Torsional levels of 2-methoxypyrrole

Let φ be the N–C–O–C dihedral angle of 2-methoxypyrrole (SMILES COc1ccc[nH]1). In cm⁻¹, on 2π-periodic functions,

H = −(d/dφ)F(d/dφ) + V, F = 1.31 + 0.01 cos φ + 0.08 cos 2φ,
V = 849 + 637 cos φ − 44 cos 2φ + 102 cos 3φ − 66 cos 4φ.

V was fitted to MP2/def2-TZVP energies along a relaxed scan (rms error 4 cm⁻¹), and F to the inverse reduced moment of inertia; the rounded numbers define H. Let E₀ < E₁ < … be the levels whose states are even in φ. Bound the ground level E₀ and the spacings above it, and find what they prove about the shape of 2-methoxypyrrole. All claims are about this model, not about experiment.

Bounds, including derived ones, the tabulated min U and any figure marked "at least", are rounded outwards (lower ones down, upper ones up). Percentages come from the printed numbers.

Between 0° and 180°, V peaks at 0° (1478.0). The well at 180° has V = 0.000 and V″ = 2787.00, so its harmonic quantum is √(2·1.38000·2787.00) = 87.705 and its harmonic ground level 43.853.

For any S(φ), Barta's inequality with exp S gives E₀ ≥ min U, where U = V − (FS′)′ − FS′². A cosine series S makes U a polynomial in cos φ, whose minimum is checked by Sturm's theorem.

S = −25 cos φ gives U ≈ 452.13 + 603.69 cos φ + 340.13 cos 2φ + 100.56 cos 3φ − 53.50 cos 4φ, with the minima 36.56 at 99° and 34.50 at 180°.

S = −19.91896 cos φ + 2.79425 cos 2φ gives a U with the minima 42.912422 at 167° and 42.912425 at 180°.

cosines in S | best min U found | distance to the upper bound 42.912993, relative to the zero-point energy 42.9 | time
1 | 34.5 | 20% | 100 ms
2 | 42.91242 | 0.0013% | 200 ms

Excited levels need another argument. Keep cos mφ for m ≤ M. Within the omitted waves H ≥ 1.22m², and only the first 4 of them couple back, so a finite matrix bounds every level from below. That floor passes E₁ only from m ≈ √(207.7/1.22) = 13.0. The upper ends are Ritz values, and the results after this table use M = 36. Rows that would repeat the one above are left out.

M | E₀ | E₁ | time
6 | [−107, 68] | [67, 423] | 7 ms
12 | [27, 44] | [60, 228] | 10 ms
18 | [42.9068, 42.9161] | [205.8, 208.1] | 10 ms
24 | [42.912990, 42.912996] | [207.6983, 207.6996] | 20 ms
30 | [42.912992, 42.912993] | [207.699055, 207.699056] | 30 ms

In this table Barta's bound with 2 cosines is passed at M = 24. The lowest harmonic level, 43.853, is too high by at least 0.93.

With E₁ in [207.699055, 207.699056], the spacing E₁ − E₀ is 164.78 to 164.79. The same truncation works in the other sector, where the bounds are subtracted before rounding. Among sin mφ, the lowest level is 84.204 to 84.205 above E₀. E₀ is about 1435.1 below the lowest peak, at 0°.

Gaps and ratios use the printed bounds unless stated. Intermediate decimals and uncertified values are each rounded from full precision, but the harmonic levels use the printed ones.